Bounds on the lowest ²Σ⁺ and ⁴Π levels of CH₃⁶⁺ (line, R = 1 bohr)

Three electrons move in the continuum around fixed nuclei: C, H(1), H(2) and H(3) lie on a line in that order, with spacing R, where R = 1. In atomic units Ĥ = h₁ + h₂ + h₃ + 1/r₁₂ + 1/r₁₃ + 1/r₂₃, with h = −∇²/2 − 6/r_C − 1/r_H(1) − 1/r_H(2) − 1/r_H(3). Energies omit the nuclear repulsion, 2·1/1 + 6/1 + 1/2 + 6/2 + 6/3 = 13.5. The point group is C∞v, of whose rotations about the z axis only multiples of 45° are used to sort the states. In each of the sectors ²Σ⁺ (totally symmetric) and ⁴Π (transforming like x), the levels are E₀ ≤ E₁ ≤ …, with each multiplet counted once. Enclose E₀.

Bounds are rounded outwards (lower ones and ρ down, upper ones up). Percentage gaps come from the printed numbers.

The simplest bound unites the centres. With the hydrogen-like g_A = −∇²/2 − 9/r_A, h = (2/3)g_C + (1/9)g_H(1) + (1/9)g_H(2) + (1/9)g_H(3), so dropping the repulsion and filling each g's shells gives at least −91.125 for doublets (1s² 2s) and −60.75 for quartets (1s 2s 2p). The states of h below −2.49 are counted by the eigenvalues above 1 of its Birman–Schwinger kernel. Expanding that in 1540 Sturmians, with a bound on the rest, shows that eigenvalue number 19 is at most 0.964, so there are only 18: 8×σ + 4×π + δ. Gaussian orbitals |i⟩ approximate those, and 6×σ + 3×π + δ more allow for correlation. Bounds on their residuals prove h ≥ Σ eᵢ|i⟩⟨i| − 2.49(1 − P), where P projects on all 32. These are the main ones used below, with their radius about the centre of charge, their mean inverse distance from each kind of centre (which shows where they sit) and their e:

orbital | √⟨r²⟩ | ⟨1/r_C⟩ | ⟨1/r_H(1)⟩ | ⟨1/r_H(2)⟩ | ⟨1/r_H(3)⟩ | e
1σ | 0.722 | 6.00 | 1.00 | 0.50 | 0.33 | −19.844
2σ | 0.750 | 1.42 | 1.81 | 0.78 | 0.44 | −7.208
1π | 1.05 | 1.53 | 0.91 | 0.50 | 0.34 | −6.201
3σ | 1.40 | 1.55 | 0.67 | 0.41 | 0.29 | −5.842
4σ | 1.5 | 0.77 | 1.02 | 1.47 | 0.82 | −4.848
2π | 1.5 | 0.76 | 0.85 | 0.69 | 0.46 | −3.797
5σ | 1.8 | 0.72 | 0.98 | 0.66 | 0.61 | −3.641
1δ | 1.7 | 0.74 | 0.65 | 0.46 | 0.33 | −3.355

Without repulsion a configuration has its bare energy, the sum of its e. Bazley's projection restores part of the repulsion: by Cauchy–Schwarz, 1/r₁₂ is at least the operator that is (Q r₁₂ Q)⁻¹ on a set Q of orbital pairs and 0 elsewhere. One use of it is to split Ĥ into pairs, as half the sum of hᵢ + hⱼ + 2/rᵢⱼ. Each term is then above −24.897 (³Σ⁺) as a triplet and −33.212 (¹Σ⁺) as a singlet. That gives (3/4)(−24.897 − 33.212) ≥ −43.582 for doublets, which have on average 3/2 pairs of each kind, and (3/2)(−24.897) ≥ −37.346 for quartets, whose three pairs are all triplets. With the three projected repulsions kept together, a state with an electron outside P is only known to lie above the other two electrons' bound plus that electron's −2.49. That is a ceiling on the bounds, at −36.353 − 2.49 = −38.843 for doublets and −25.913 − 2.49 = −28.403 for quartets. With all pairs in Q, the sectors with the lowest bounds are:

sector | lowest configuration | bare | configurations | E₀ ≥
²Σ⁺ | (1σ)² 2σ | −19.844 − 19.844 − 7.208 = −46.896 | 1750 | −41.366
²Π | (1σ)² 1π | −19.844 − 19.844 − 6.201 = −45.889 | 2163 | −40.073
²Δ | (1σ)² 1δ | −19.844 − 19.844 − 3.355 = −43.043 | 1284 | ceiling
⁴Π | 1σ 2σ 1π | −19.844 − 7.208 − 6.201 = −33.253 | 1008 | −30.030
⁴Σ⁺ | 1σ 2σ 3σ | −19.844 − 7.208 − 5.842 = −32.894 | 714 | −29.905
⁴Σ⁻ | 1σ (1π)² | −19.844 − 6.201 − 6.201 = −32.246 | 476 | −28.807
⁴Δ | 1σ 2σ 1δ | −19.844 − 7.208 − 3.355 = −30.407 | 576 | ceiling
⁴Φ | 1σ 1π 1δ | −19.844 − 6.201 − 3.355 = −29.400 | 245 | ceiling

The next bare energies in ²Σ⁺ are (1σ)² 3σ at −45.530, (1σ)² 4σ at −44.536 and (1σ)² 5σ at −43.329. The next bare energies in ⁴Π are 1σ 1π 3σ at −31.887, 1σ 1π 4σ at −30.893 and 1σ 2σ 2π at −30.849. With Q limited to pairs of the lowest orbitals (18 s in all), the ceiling and the first two levels' bounds are:

orbitals | ²Σ⁺ ceiling | E₀ ≥ | E₁ ≥ | ⁴Π ceiling | E₀ ≥ | E₁ ≥
2 | −39.405 | −42.758 | −42.069 | −28.536 | −32.240 | −31.889
4 | −39.398 | −42.751 | −42.061 | −28.528 | −30.745 | −30.303
5 | −39.350 | −42.012 | −41.709 | −28.523 | −30.297 | −29.831
8 | −39.338 | −41.978 | −40.575 | −28.490 | −30.256 | −29.132
12 | −39.326 | −41.941 | −40.555 | −28.470 | −30.229 | −29.112
18 | −39.312 | −41.924 | −40.508 | −28.468 | −30.194 | −28.848
25 | −39.215 | −41.788 | −40.357 | −28.436 | −30.112 | −28.746
32 | −38.843 | −41.366 | −39.939 | −28.403 | −30.030 | −28.663

For a normalized ψ of K symmetrized correlated Gaussians, λ = ⟨Ĥ⟩ is an upper bound and r = (Ĥ − λ)ψ is the residual. If λ < ρ ≤ E₁, then (Ĥ − E₀)(Ĥ − ρ) ≥ 0, which gives Temple's E₀ ≥ λ − ‖r‖²/(ρ − λ). Even with half its kinetic energy, h is certified to stay above −42. So with T the electrons' kinetic energy and any s > 0, Ĥ + c ≥ (T + s)/2 for c = 126 + s/2. Dividing the product by Ĥ + c discounts the residual's short wavelengths, and gives the weighted bound E₀ ≥ λ − μ(ρ + c)/(ρ − λ) for a certified μ ≥ 2⟨r|(T + s)⁻¹|r⟩. Both norms are rounded up far enough to cover the rounding of λ.

²Σ⁺ has ρ = −39.94, s = 50 and c = 151:

K | λ | ‖r‖² | μ | Temple's bound | weighted bound | seconds
4 | −40.695 | 400 | 0.400 | −570.5 | −99.535 | 0.1
8 | −40.901 | 225 | 0.177 | −275.1 | −61.357 | 0.3
16 | −41.003 | 230 | 0.102 | −257.4 | −51.660 | 0.7
32 | −41.055 | 125 | 0.0314 | −153.2 | −44.183 | 1.9
64 | −41.070 | 68.0 | 0.00765 | −101.3 | −41.822 | 8.0
128 | −41.074 | 29.8 | 0.00165 | −67.4 | −41.236 | 28
256 | −41.0748 | 16.4 | 0.000278 | −55.6 | −41.1021 | 110

In the last row ρ − λ = 1.1348, so the weighted bound subtracts 0.000278·111.06/1.1348 ≤ 0.0273.

⁴Π has ρ = −28.663, s = 50 and c = 151 (its Gaussians also reach ⁴Φ, which Bazley's bound puts above −28.403):

K | λ | ‖r‖² | μ | Temple's bound | weighted bound | seconds
4 | −29.564 | 278 | 0.374 | −338.2 | −80.346 | 0.2
8 | −29.788 | 192 | 0.191 | −200.5 | −50.559 | 0.4
16 | −29.910 | 142 | 0.0805 | −143.8 | −37.808 | 1.2
32 | −29.966 | 85.0 | 0.0319 | −95.3 | −32.962 | 3.9
64 | −29.984 | 50.7 | 0.0119 | −68.4 | −31.087 | 13
128 | −29.990 | 22.3 | 0.00270 | −46.8 | −30.239 | 62
256 | −29.9920 | 16.0 | 0.000737 | −42.1 | −30.0599 | 230

In the last row ρ − λ = 1.3290, so the weighted bound subtracts 0.000737·122.337/1.3290 ≤ 0.0679.

Here are the lower bounds together. In brackets is each one's gap to the best upper bound, relative to the ionization energy (the ion's ground energy, from a separate trial function, less this level's upper bound: −36.082 + 41.074 = 4.992 for ²Σ⁺) and the mean electron repulsion (2.981 for ⁴Π).

method | ²Σ⁺ | ⁴Π
united centres | −91.125 (1003%) | −60.75 (1032%)
bare | −46.896 (117%) | −33.253 (109%)
pairs | −43.582 (50%) | −37.346 (247%)
Bazley, 32 orbitals | −41.366 (5.8%) | −30.030 (1.3%)
Temple | −55.6 (291%) | −42.1 (406%)
weighted | −41.1021 (0.55%) | −30.0599 (2.3%)
E₀ ∈ | [−41.1021, −41.0748] | [−30.030, −29.9920]

⁴Π − ²Σ⁺ is in [11.0448, 11.1101], and the first row whose bound on ⁴Π proves that order is "bare". Adding 13.5 for the centres puts ²Σ⁺ above −27.603, at least 5.244 above separated ground-state C⁴⁺ + H + H⁺ + H⁺ (at most −(6 − 5/16)² − 1/2 ≤ −32.847, by a screened 1s² trial function). Adding 13.5 for the centres puts ⁴Π above −16.530, at least 2.470 above separated ground-state C⁵⁺ + H + H + H⁺ (−18 − 1/2 − 1/2 = −19). The lowest doublet is ²Σ⁺, as the same methods give ²Π ≥ −40.073 and at least −38.843 in every other sector. The lowest quartet is ⁴Π, as the same methods give ⁴Σ⁺ ≥ −29.905, ⁴Σ⁻ ≥ −28.807 and at least −28.403 in every other sector. The last trial functions have these means, which are not bounds (Σ runs over the electrons or their pairs, and equivalent centres are averaged):

state | kinetic energy | r₁₂ | Σ1/rᵢⱼ | Σ1/r_C | Σ1/r_H(1) | Σ1/r_H(2) | Σ1/r_H(3)
²Σ⁺ | 34.937 | 0.980 | 5.349 | 12.406 | 3.750 | 1.990 | 1.184
⁴Π | 24.268 | 1.24 | 2.981 | 8.427 | 3.623 | 1.899 | 1.154